Proving Temple's hypothesis for ¹Σ⁺, ³Σ⁺ and ³Π in two electrons on three charges 2/3 (line with spacings R and 2R, R = 2 bohr)

Two electrons move in the continuum around fixed point charges: X(1), X(2) and X(3) lie on a line in that order, with spacings R and 2R, where R = 2. In atomic units Ĥ = h₁ + h₂ + 1/r₁₂, with h = −∇²/2 − (2/3)/r_X(1) − (2/3)/r_X(2) − (2/3)/r_X(3). Energies omit the Coulomb energy among the centres, (4/9)/2 + (4/9)/4 + (4/9)/6 ≈ 0.407. The point group is C∞v, of whose rotations about the z axis only multiples of 45° are used to sort the states. In each of the sectors ¹Σ⁺ (totally symmetric), ³Σ⁺ and ³Π (transforming like x), the levels are E₀ ≤ E₁ ≤ …, with each multiplet counted once. How much repulsion must a bound on E₁ keep for Temple's inequality to bound E₀?

Bounds are rounded outwards (lower ones and ρ down, upper ones up). Gaps and widths come from the printed numbers, and the gaps are rounded up.

For a normalized ψ of K symmetrized correlated Gaussians, λ = ⟨Ĥ⟩ is an upper bound and r = (Ĥ − λ)ψ is the residual. If λ < ρ ≤ E₁, then (Ĥ − E₀)(Ĥ − ρ) ≥ 0, which gives Temple's E₀ ≥ λ − ‖r‖²/(ρ − λ). Even with half its kinetic energy, h is certified to stay above −1.03. So with T the electrons' kinetic energy and any s > 0, Ĥ + c ≥ (T + s)/2 for c = 2.06 + s/2. Dividing the product by Ĥ + c discounts the residual's short wavelengths, and gives the weighted bound E₀ ≥ λ − μ(ρ + c)/(ρ − λ) for a certified μ ≥ 2⟨r|(T + s)⁻¹|r⟩. Both norms are rounded up far enough to cover the rounding of λ.

The states of h below −0.095 are counted by the eigenvalues above 1 of its Birman–Schwinger kernel. Expanding that in 1518 Sturmians, with a bound on the rest, shows that eigenvalue number 31 is at most 0.975, so there are only 30: 10×σ + 6×π + 3×δ + φ. Gaussian orbitals |i⟩ approximate those, and 5×σ + 3×π + δ more allow for correlation. Bounds on their residuals prove h ≥ Σ eᵢ|i⟩⟨i| − 0.095(1 − P), where P projects on all 43. These are the main ones used below, with their radius about the centre of charge, their mean inverse distance from each kind of centre (which shows where they sit) and their e:

orbital | √⟨r²⟩ | ⟨1/r_X(1)⟩ | ⟨1/r_X(2)⟩ | ⟨1/r_X(3)⟩ | e
1σ | 2.40 | 0.64 | 0.74 | 0.23 | −0.7234
2σ | 3.58 | 0.30 | 0.31 | 0.60 | −0.5046
3σ | 4.12 | 0.42 | 0.44 | 0.33 | −0.3552
1π | 4.18 | 0.28 | 0.31 | 0.21 | −0.3296
4σ | 5.7 | 0.25 | 0.24 | 0.20 | −0.2622
2π | 5.9 | 0.20 | 0.20 | 0.22 | −0.2214
5σ | 7.6 | 0.16 | 0.17 | 0.21 | −0.2085
3π | 8.8 | 0.15 | 0.16 | 0.13 | −0.1691
6σ | 9.2 | 0.17 | 0.18 | 0.14 | −0.1659
7σ | 8.9 | 0.15 | 0.15 | 0.16 | −0.1423
8σ | 10 | 0.14 | 0.13 | 0.13 | −0.1385
4π | 8.9 | 0.14 | 0.13 | 0.14 | −0.1322
5π | 12 | 0.11 | 0.12 | 0.12 | −0.1232
6π | 15 | 0.09 | 0.10 | 0.08 | −0.1024

Without repulsion a configuration has its bare energy, the sum of its e. A state with an electron outside P is only known to lie above −0.7234 − 0.095 = −0.8184, a ceiling on every bound from these orbitals. Bazley's projection restores part of the repulsion: by Cauchy–Schwarz, 1/r₁₂ is at least the operator that is (Q r₁₂ Q)⁻¹ on a set Q of configurations and 0 elsewhere, so that replacement lowers every level. A bound is set either by an eigenvalue of the matrix inside Q or by something left outside. Q starts from the lowest two configurations. Each later step adds the lowest one outside if that holds the bound down, and otherwise the one that gains most at that step. The first few give a certificate: with their bare energies D on a diagonal and a rounded matrix M ≥ Q r₁₂ Q, completing squares in D + M⁻¹ − x leaves as many negative ones as there are eigenvalues below x. That is done with the exact M⁻¹ and shown rounded, without terms under 0.0005, and rounding M and x can leave it a little below the table's row for the same configurations. The conclusions use each table's last row, and not these short certificates. Each table also shows how far below λ the two bounds on E₀ fall with that ρ, rounded up.

¹Σ⁺ has 15·16/2 (σ⊗σ) + 9·10/2 (π⊗π) + 4·5/2 (δ⊗δ) + 1·2/2 (φ⊗φ) = 176 configurations. With K = 256 (41 s), λ = −1.0516787, ‖r‖² = 0.00273, s = 0.5, c = 2.31 and μ = 2.26×10⁻⁶.

added to Q | its bare energy | ρ set by | ρ | ρ − λ | Temple gap | weighted gap
nothing |  | 1σ 2σ | −1.228 | −0.1763213 | no bound | no bound
(1σ)² | −0.7234 − 0.7234 = −1.4468 | 1σ 3σ | −1.079 | −0.0273213 | no bound | no bound
1σ 2σ | −0.7234 − 0.5046 = −1.2280 | Q's matrix | −1.071 | −0.0193213 | no bound | no bound
1σ 3σ | −0.7234 − 0.3552 = −1.0786 | (2σ)² | −1.010 | 0.0416787 | 0.0656 | 0.0000705
(2σ)² | −0.5046 − 0.5046 = −1.0092 | 1σ 4σ | −0.986 | 0.0656787 | 0.0416 | 0.0000456
1σ 4σ | −0.7234 − 0.2622 = −0.9856 | Q's matrix | −0.968 | 0.0836787 | 0.0327 | 0.0000363
(3σ)² | −0.3552 − 0.3552 = −0.7104 | Q's matrix | −0.965 | 0.0866787 | 0.0315 | 0.0000351
all 176 |  | Q's matrix | −0.952 | 0.0996787 | 0.0274 | 0.0000308

In this order it takes three configurations to lift ρ above λ. For the first three, with x = −0.968:

rows of M | rows of M⁻¹, to four decimals | diagonal of D + M⁻¹ − x
2.57  −0.46  0.43 | 0.4012  0.0350  −0.0347 | −0.0776
−0.46  4.17  −1.11 | 0.0350  0.2628  0.0719 | 0.0028
0.43  −1.11  3.85 | −0.0347  0.0719  0.2843 | 0.1737

The quadratic form is about 0.174(v₃ − 0.200v₁ + 0.414v₂)² − 0.0846(v₁ − 0.584v₂)² + 0.0019v₂². Outside Q nothing is below (2σ)² at −1.0092, so E₁ ≥ −1.0092.

³Σ⁺ has 15·14/2 (σ⊗σ) + 9·8/2 (π⊗π) + 4·3/2 (δ⊗δ) = 147 configurations. With K = 256 (51 s), λ = −1.01252589, ‖r‖² = 0.00203, s = 0.5, c = 2.31 and μ = 7.99×10⁻⁷.

added to Q | its bare energy | ρ set by | ρ | ρ − λ | Temple gap | weighted gap
nothing |  | 1σ 3σ | −1.079 | −0.06647411 | no bound | no bound
1σ 2σ | −0.7234 − 0.5046 = −1.2280 | Q's matrix | −1.022 | −0.00947411 | no bound | no bound
1σ 3σ | −0.7234 − 0.3552 = −1.0786 | 1σ 4σ | −0.986 | 0.02652589 | 0.0766 | 0.00003989
1σ 4σ | −0.7234 − 0.2622 = −0.9856 | 1σ 5σ | −0.932 | 0.08052589 | 0.0253 | 0.00001368
1σ 5σ | −0.7234 − 0.2085 = −0.9319 | 1σ 6σ | −0.890 | 0.12252589 | 0.0166 | 0.00000926
1σ 6σ | −0.7234 − 0.1659 = −0.8893 | 1σ 7σ | −0.866 | 0.14652589 | 0.0139 | 0.00000788
1σ 7σ | −0.7234 − 0.1423 = −0.8657 | 1σ 8σ | −0.862 | 0.15052589 | 0.0135 | 0.00000769
all 147 |  | Q's matrix | −0.837 | 0.17552589 | 0.0116 | 0.00000671

In this order it takes two configurations to lift ρ above λ. For the first three, with x = −0.839:

rows of M | rows of M⁻¹, to four decimals | diagonal of D + M⁻¹ − x
4.84  −0.68  −0.19 | 0.2116  0.0335  0.0079 | −0.1774
−0.68  4.33  −0.12 | 0.0335  0.2364  0.0062 | −0.0032
−0.19  −0.12  5.61 | 0.0079  0.0062  0.1787 | 0.0321

The quadratic form is about −0.177(v₁ − 0.189v₂ − 0.044v₃)² + 0.0324(v₃ + 0.237v₂)² + 0.0013v₂². Outside Q nothing is below 1σ 5σ at −0.9319, so E₁ ≥ −0.9319.

³Π has 15·9 (σ⊗π) + 9·4 (π⊗δ) + 4·1 (δ⊗φ) = 175 configurations. With K = 256 (83 s), λ = −0.834629, ‖r‖² = 0.00227, s = 0.5, c = 2.31 and μ = 4.63×10⁻⁶. This ψ also reaches ³Φ, which Bazley's bound puts above −0.8184.

added to Q | its bare energy | ρ set by | ρ | ρ − λ | Temple gap | weighted gap
nothing |  | 1σ 2π | −0.945 | −0.110371 | no bound | no bound
1σ 1π | −0.7234 − 0.3296 = −1.0530 | 1σ 3π | −0.893 | −0.058371 | no bound | no bound
1σ 2π | −0.7234 − 0.2214 = −0.9448 | 1σ 4π | −0.856 | −0.021371 | no bound | no bound
1σ 3π | −0.7234 − 0.1691 = −0.8925 | 1σ 5π | −0.847 | −0.012371 | no bound | no bound
1σ 4π | −0.7234 − 0.1322 = −0.8556 | Q's matrix | −0.842 | −0.007371 | no bound | no bound
1σ 5π | −0.7234 − 0.1232 = −0.8466 | 2σ 1π | −0.835 | −0.000371 | no bound | no bound
2σ 1π | −0.5046 − 0.3296 = −0.8342 | 1σ 6π | −0.826 | 0.008629 | 0.264 | 0.000797
1σ 6π | −0.7234 − 0.1024 = −0.8258 | ceiling | −0.819 | 0.015629 | 0.146 | 0.000442

In this order it takes six configurations to lift ρ above λ. For the first five, with x = −0.788:

rows of M | rows of M⁻¹, to four decimals | diagonal of D + M⁻¹ − x
4.54  −0.54  −1.03  0.00  −0.14 | 0.2292  0.0202  0.0277  0.0005  0.0070 | −0.0358
−0.54  6.14  0.38  −0.63  −1.54 | 0.0202  0.1719  −0.0041  0.0114  0.0232 | 0.0151
−1.03  0.38  8.39  0.20  −0.55 | 0.0277  −0.0041  0.1232  −0.0034  0.0059 | 0.0187
0.00  −0.63  0.20  8.78  0.39 | 0.0005  0.0114  −0.0034  0.1149  −0.0026 | 0.0473
−0.14  −1.54  −0.55  0.39  11.26 | 0.0070  0.0232  0.0059  −0.0026  0.0924 | 0.0338

The quadratic form is about 0.0473(v₄ + 0.011v₁ + 0.241v₂ − 0.071v₃ − 0.055v₅)² − 0.0358(v₁ − 0.561v₂ − 0.773v₃ − 0.195v₅)² + 0.0399(v₃ + 0.308v₂ + 0.279v₅)² + 0.0320(v₅ + 0.760v₂)² + 0.0014v₂². Outside Q nothing is below 2σ 1π at −0.8342, so E₁ ≥ −0.8342.

Below, E₀ is enclosed by λ and the smallest gap. Separate Ritz calculations bound E₁ from above. The width of E₀'s enclosure is given relative to the ionization energy (the ion's ground energy, from a separate trial function, less this level's upper bound: −0.723 + 1.051 = 0.328 for ¹Σ⁺, −0.723 + 1.012 = 0.289 for ³Σ⁺, −0.723 + 0.834 = 0.111 for ³Π).

sector | leading configurations of E₀ → E₁ (uncertified) | E₀ | width | E₁ | E₁ − E₀
¹Σ⁺ | (1σ)² (56%) → 1σ 2σ (50%) | [−1.0517095, −1.0516787] | 0.0094% | [−0.952, −0.943] | [0.099, 0.109]
³Σ⁺ | 1σ 2σ (93%) → 1σ 3σ (60%) | [−1.01253260, −1.01252589] | 0.0023% | [−0.837, −0.834] | [0.175, 0.179]
³Π | 1σ 1π (71%) → not identified | [−0.835071, −0.834629] | 0.40% | [−0.819, −0.783] | [0.015, 0.053]

The second Ritz value of ψ's Gaussians, −0.831 in ³Σ⁺, is above E₁ and would be a false ρ. The lowest triplet is ³Σ⁺, as the same methods give ³Π ≥ −0.835071 and at least −0.8184 in every other sector.